A Delsarte–Yudin test of orthogonal simplices with 2, 4 and 4 vertices as a ground state of exp(−r²) on S⁶

N = 10 classical particles lie on the unit sphere in ℝ⁷, and r is the chord between two. The energy E sums exp(−r²) over all 45 pairs, and E₀ is its minimum. The candidate is the vertices of regular simplices of 2, 4 and 4 points, centred at 0 in mutually orthogonal subspaces.

Bounds are rounded outwards (lower ones down, upper ones up). Unlike other decimals, differences from a bound (also as percentages) use its printed value.

The simplices contain 1 pair with inner product −1 and 12 pairs with inner product −1/3, and the other 32 pairs are orthogonal.

With t = x·y = 1 − r²/2, a pair has f(t) = exp(2t − 2). The zonal polynomials of S⁶ are P₁ = t, P₂ = (7t² − 1)/6, P₃ = (3t³ − t)/2, P₄ = (33t⁴ − 18t² + 1)/16, … Decimals are calculated from unrounded values, and then rounded.
t | partners n (mean) | f | P₂ | P₃ | P₄
−1 | 1/5 | 0.01831564 | 1 | −1 | 1
−1/3 | 12/5 | 0.06948345 | −1/27 | 1/9 | −1/27
0 | 32/5 | 0.1353353 | −1/6 | 0 | 1/16
So E/N = ½ Σ n f = 0.518285. The candidate's structure factors S_k = 1 + Σ n P_k are S₁ = 0, S₂ = 2/45, S₃ = 16/15, S₄ = 68/45, so it's a 1-design. Any configuration's S_k are sums of squares, and for h = Σ c_k P_k,
2E/N = 10c₀ − h(1) + Σ n (f − h) + Σ_(k≥1) c_k S_k.
A bound needs h ≤ f and c₁, c₂, … ≥ 0.

Interpolating f at its own −1, −1/3, −1/3, 0, 0 gives Newton coefficients 0.01831564, 0.07675172, 0.09332278, 0.082443, 0.04829529, and h = 0.1759623 + 0.3249823 P₁ + 0.2525431 P₂ + 0.1086234 P₃ + 0.0234159 P₄. It proves E₀/N ≥ 0.43704, and misses the candidate by (c₂S₂ + c₃S₃ + c₄S₄)/2 ≈ 0.0812.

In an ideal 2-design, the 9 partners would have Σt = −1, Σt² = 3/7. Radau quadrature puts them at −1 and the root of 14t + 1, with weights 0.38, 8.62. The divided differences of f at −1, −1/14, −1/14 are
order 0: 0.01831564, 0.1173192, 0.1173192
order 1: 0.1066192, 0.2346383
order 2: 0.1378668
Newton's products expand as
t + 1 = 1 + P₁
(t + 1)(t + 1/14) = 3/14 + (15/14) P₁ + (6/7) P₂
So h = 0.1544777 + 0.2543336 P₁ + 0.1181715 P₂. The slack f − h = (t + 1)(t + 1/14)² f⁽³⁾(ξ)/6 is nonnegative, like every derivative of f. Hence E₀/N ≥ (10c₀ − h(1))/2 ≈ (10 × 0.1544777 − 0.5269828)/2, and
0.50889 ≤ E₀/N ≤ 0.51829.

These bounds differ by 0.00940, which is 3.3% of the 0.285 saved over random positions. Of the slack, 53.2% comes from t = −1/3, 18.8% from t = 0 and 28.0% from S₂. The candidate is not a ground state: numerical descent reaches a verified E/N ≤ 0.51817, which is below the candidate's E/N by 0.00012, or 1.3% of the gap. So 0.50889 ≤ E₀/N ≤ 0.51817.

Lower degrees give 0.487 (degree 1, contacts at −0.111).